Local energies for the Bose–Hubbard model on a square pyramid

The bonds ⟨ij⟩ are 1–2, 1–4, 1–5, 2–3, 2–5, 3–4, 3–5, 4–5. N bosons have H = −Σ t(bᵢ†bⱼ + bⱼ†bᵢ) + Σ U nᵢ(nᵢ − 1)/2. Enclose the lowest eigenvalue E₀ for
  (a) N = 3; t = 1; U = 4
  (b) N = 3; t = 3 on 1–2, 1–4, 2–3, 3–4 and 2 elsewhere; U = 12

Bounds are rounded outwards (lower ones down, upper ones up). Percentages come from the rounded numbers as printed.

(a) Use the symmetric wavefunction ψ of the N positions, labelled by the sites' occupations. A hop from a site with n bosons then carries a factor n. No off-diagonal element is positive, so by Perron–Frobenius some ground state is nonnegative and has every symmetry. Up to the site permutations (1 2 3 4) and (1 3), the amplitudes (with their weights) are ψ₁ on 30000 (4), ψ₂ on 21000 (24), ψ₃ on 20100 (12), ψ₄ on 20001 (12), ψ₅ on 11100 (24), ψ₆ on 11001 (24), ψ₇ on 10101 (12), ψ₈ on 10002 (12), ψ₉ on 00003 (1). The weight w counts the configurations that share an amplitude, times N!/Π nᵢ!. H is symmetric for the squared norm Σ wψ², and ⟨H⟩ = Σ wψ(Hψ)/Σ wψ². On the amplitudes, H acts as
  (Hψ)₁ = 12ψ₁ − 6ψ₂ − 3ψ₄
  (Hψ)₂ = −ψ₁ + 2ψ₂ − ψ₃ − ψ₄ − 2ψ₅ − 2ψ₆
  (Hψ)₃ = −2ψ₂ + 4ψ₃ − ψ₄ − 4ψ₅ − 2ψ₇
  (Hψ)₄ = −ψ₁ − 2ψ₂ − ψ₃ + 4ψ₄ − 4ψ₆ − 2ψ₈
  (Hψ)₅ = −2ψ₂ − 2ψ₃ − 2ψ₅ − 2ψ₆ − ψ₇
  (Hψ)₆ = −2ψ₂ − 2ψ₄ − 2ψ₅ − 2ψ₇ − 2ψ₈
  (Hψ)₇ = −2ψ₃ − 2ψ₅ − 4ψ₆ − 2ψ₈
  (Hψ)₈ = −2ψ₄ − 4ψ₆ − 2ψ₇ + 2ψ₈ − ψ₉
  (Hψ)₉ = −12ψ₈ + 12ψ₉
The row sums are 3, −5, −5, −6, −9, −10, −10, −7, 0, so E₀ ≥ −10 (Gershgorin).

For any positive ψ, the lowest level is a weighted average of the entry-by-entry ratios Hψ/ψ, as the overlap of ψ with that nonnegative ground state shows. So the least ratio is a lower bound (Barta), while ⟨H⟩ is an upper bound. ψ = (2, 3, 4, 4, 5, 6, 6, 5, 3) gives Hψ = (−6, −26, −26, −30, −42, −46, −52, −37, −24), with ratios of about −3, −8.67, −6.5, −7.5, −8.4, −7.67, −8.67, −7.4, −8. The least gives E₀ ≥ −26/3 ≥ −8.6667, and ⟨H⟩ = (−48 − 1872 − 1248 − 1440 − 5040 − 6624 − 3744 − 2220 − 72)/(16 + 216 + 192 + 192 + 600 + 864 + 432 + 300 + 9) = −1716/217 ≤ −7.9078.

ψ = (3, 6, 7, 7, 10, 11, 12, 9, 6) gives Hψ = (−21, −47, −55, −56, −80, −88, −96, −70, −36), with ratios of about −7, −7.83, −7.86, −8, −8, −8, −8, −7.78, −6. The least gives E₀ ≥ −8, and ⟨H⟩ = (−252 − 6768 − 4620 − 4704 − 19200 − 23232 − 13824 − 7560 − 216)/(36 + 864 + 588 + 588 + 2400 + 2904 + 1728 + 972 + 36) = −6698/843 ≤ −7.9454.

Hence −8 ≤ E₀ ≤ −7.9454, a gap of 0.69% of the trial energy's depth below the best unsymmetrized configuration (at 0). Numerically (uncertified) E₀ ≈ −7.9471, so the lower bound has 97% of the slack.

(b) Now
  (Hψ)₁ = 36ψ₁ − 18ψ₂ − 6ψ₄
  (Hψ)₂ = −3ψ₁ + 6ψ₂ − 3ψ₃ − 2ψ₄ − 6ψ₅ − 4ψ₆
  (Hψ)₃ = −6ψ₂ + 12ψ₃ − 2ψ₄ − 12ψ₅ − 4ψ₇
  (Hψ)₄ = −2ψ₁ − 4ψ₂ − 2ψ₃ + 12ψ₄ − 12ψ₆ − 4ψ₈
  (Hψ)₅ = −6ψ₂ − 6ψ₃ − 6ψ₅ − 4ψ₆ − 2ψ₇
  (Hψ)₆ = −4ψ₂ − 6ψ₄ − 4ψ₅ − 6ψ₇ − 4ψ₈
  (Hψ)₇ = −4ψ₃ − 4ψ₅ − 12ψ₆ − 4ψ₈
  (Hψ)₈ = −4ψ₄ − 8ψ₆ − 4ψ₇ + 6ψ₈ − 2ψ₉
  (Hψ)₉ = −24ψ₈ + 36ψ₉
The row sums are 12, −12, −12, −12, −24, −24, −24, −12, 12, so E₀ ≥ −24.

ψ = (2, 3, 4, 3, 6, 5, 6, 3, 2) gives Hψ = (0, −62, −72, −60, −110, −102, −112, −62, 0), with ratios of about 0, −20.67, −18, −20, −18.33, −20.4, −18.67, −20.67, 0. The least gives E₀ ≥ −62/3 ≥ −20.6667, and ⟨H⟩ = (−4464 − 3456 − 2160 − 15840 − 12240 − 8064 − 2232)/(16 + 216 + 192 + 108 + 864 + 600 + 432 + 108 + 4) ≤ −19.0771.

ψ = (5, 11, 13, 11, 19, 18, 20, 11, 5) gives Hψ = (−84, −196, −240, −208, −370, −350, −388, −212, −84), with ratios of about −16.8, −17.82, −18.46, −18.91, −19.47, −19.44, −19.4, −19.27, −16.8. The least gives E₀ ≥ −370/19 ≥ −19.4737, and ⟨H⟩ = (−1680 − 51744 − 37440 − 27456 − 168720 − 151200 − 93120 − 27984 − 420)/(100 + 2904 + 2028 + 1452 + 8664 + 7776 + 4800 + 1452 + 25) ≤ −19.1693.

Hence −19.4737 ≤ E₀ ≤ −19.1693, a gap of 1.6% of the trial energy's depth below the best unsymmetrized configuration (at 0). Numerically E₀ ≈ −19.1815, so the lower bound has 96% of the slack.